Quantum bond vibrations in a C₁₈H₁₄ skeleton with three six-membered rings

In a Su–Schrieffer–Heeger model without Coulomb terms, 18 π electrons in all, each of spin ½, move on 18 carbon atoms, bonded along 1–2–3–4–5–6–7–8–9–10–11–12–13–14–9, 3–8, 6–18–17–16–15–7. The one-electron matrix h has −t on each of the 20 bonds, and each t is the coordinate of its own untruncated oscillator, with the potential (t − 1)²/κ and the quantum ω. In units of an unstrained bond's hopping, κ = 1 and ω = 0.1. Enclose the ground energy E, counted from the free oscillators' zero-point energy.

Bounds are rounded outwards (lower ones down, upper ones up), and both terms of a bond's energy are rounded so as to lower it. The tables' gaps come from the printed numbers.

At t = 1, det(x + h) = (x − 1)²(x + 1)²(x² − 2)(x¹² − 16x¹⁰ + 94x⁸ − 250x⁶ + 298x⁴ − 138x² + 18). The occupied Hückel levels are −2.455, −2.055, −1.808, −1.414, −1.282, −1.000, −1.000, −0.791, −0.459, which give −24.528. A Lewis structure that doubles 1–2, 3–8, 4–5, 6–18, 7–15, 9–14, 10–11, 12–13, 16–17, at t = 2, gives E ≤ −9·3 = −27.

At any geometry the electrons' energy is at least −tr|X|, with X = h − μ, and tr|X| ≤ tr(A + XA⁻¹X)/2 for every matrix A > 0. That is quadratic in the t's, so H lies above a set of softened harmonic oscillators. For μ = 0 and a diagonal A, each atom adds −A/2. A bond gains −ct², with c the mean of 1/A on its two atoms, and its ground energy is −c/(1 − κc) + (ω/2)(√(1 − κc) − 1).
A = 2.5, as in McClelland's bound, gives E ≥ −18·1.25 − 20(0.6667 + 0.0113) = −36.06. Better, take A = 1.9 on the one atom with one bond, 2.4 on the twelve atoms with two bonds and 2.8 on the five atoms with three bonds:
one bond of type 1–2: c = 215/456, 1 − κc = 241/456, energy −0.8922 − 0.0137
eight bonds of type 2–2: c = 5/12, 1 − κc = 7/12, energy −0.7143 − 0.0119
seven bonds of type 2–3: c = 65/168, 1 − κc = 103/168, energy −0.6311 − 0.0109
four bonds of type 3–3: c = 5/14, 1 − κc = 9/14, energy −0.5556 − 0.01
So E ≥ −(1·1.9 + 12·2.4 + 5·2.8)/2 − 1·0.9059 − 8·0.7262 − 7·0.642 − 4·0.5656 = −35.8219.

From above, relaxing the bonds to t = 1 + κp, with p the bond order, moves the levels to −3.83, −3.35, −2.92, −2.27, −2.11, −1.68, −1.65, −1.40, −0.91, at an elastic cost of 7.881. From the unrounded levels, that determinant gives E ≤ −32.353, and mixing in states with one phonon and one electron–hole pair gives E ≤ −32.428 (40 ms). The unrounded levels' HOMO–LUMO gap goes from 0.918 to 1.827. The tables give upper minus lower bound relative to the upper bound's gain over Hückel, here 7.900. The choice A = |X|, with μ at the Fermi level, makes the inequality exact at one geometry. At the relaxed one its diagonal is 1.83, 2.27, 2.40, 2.18, 2.13, 2.48, 2.46, 2.34, 2.48, 2.16, 2.23, 2.19, 2.23, 2.16, 2.15, 2.20, 2.20, 2.15. The first two rows are worked above, and each later bound is a separate certificate with a full matrix A.
A | E ≥ | gap
a number | −36.06 | 46%
by number of bonds | −35.8219 | 43%
|X| with every t ≈ 1.61 | −33.288 | 11%
|X| at the relaxed geometry | −32.675 | 3.1%
optimized (9 ms) | −32.671 | 3.1%

At the relaxed geometry the comparison potential touches the true one and is convex, so for classical nuclei that geometry is the global minimum (to 10⁻⁶ in energy). The optimized A leaves frequencies of 0.57 to 0.80 times ω. Against the determinant it loses 0.318, 0.96% of that in the potential's minimum and 99.04% in zero-point energy, while the phonon admixture gains 0.075. Uncertified:
bonds | Hückel p | relaxed t | mean t in the lower bound
1–2 | 0.90 | 1.94 | 1.93
2–3 | 0.42 | 1.33 | 1.34
3–4 | 0.56 | 1.54 | 1.54
3–8 | 0.61 | 1.68 | 1.66
4–5 | 0.73 | 1.76 | 1.75
5–6 | 0.54 | 1.52 | 1.51
6–7 | 0.52 | 1.56 | 1.55
6–18 | 0.56 | 1.53 | 1.53
7–8 | 0.52 | 1.51 | 1.50
7–15 | 0.57 | 1.54 | 1.54
8–9 | 0.40 | 1.33 | 1.34
9–10, 9–14 | 0.61 | 1.63 | 1.62
10–11, 13–14 | 0.68 | 1.68 | 1.67
11–12, 12–13 | 0.66 | 1.66 | 1.65
15–16, 17–18 | 0.72 | 1.76 | 1.74
16–17 | 0.61 | 1.56 | 1.56

one change | range of relaxed t | E ≥, relaxed A | E ≥, optimized A | E ≤ | gap
ω = 0.03 | as above | −32.450 | −32.450 | −32.377 | 0.93%
ω = 0.3 | as above | −33.315 | −33.288 | −32.560 | 9.1%
ω = 0.5 | as above | −33.955 | −33.885 | −32.673 | 15%
ω = 1 | as above | −35.556 | −35.304 | −32.904 | 29%
κ = 0.1 | 1.04 to 1.09 | −25.349 | −25.349 | −25.316 | 4.2%
κ = 0.2 | 1.08 to 1.18 | −26.168 | −26.167 | −26.105 | 3.9%
κ = 0.3 | 1.11 to 1.27 | −26.984 | −26.984 | −26.894 | 3.8%
κ = 1.2 | 1.38 to 2.14 | −34.297 | −34.293 | −34.015 | 2.9%
κ = 1.5 | 1.44 to 2.43 | −36.731 | −36.727 | −36.400 | 2.8%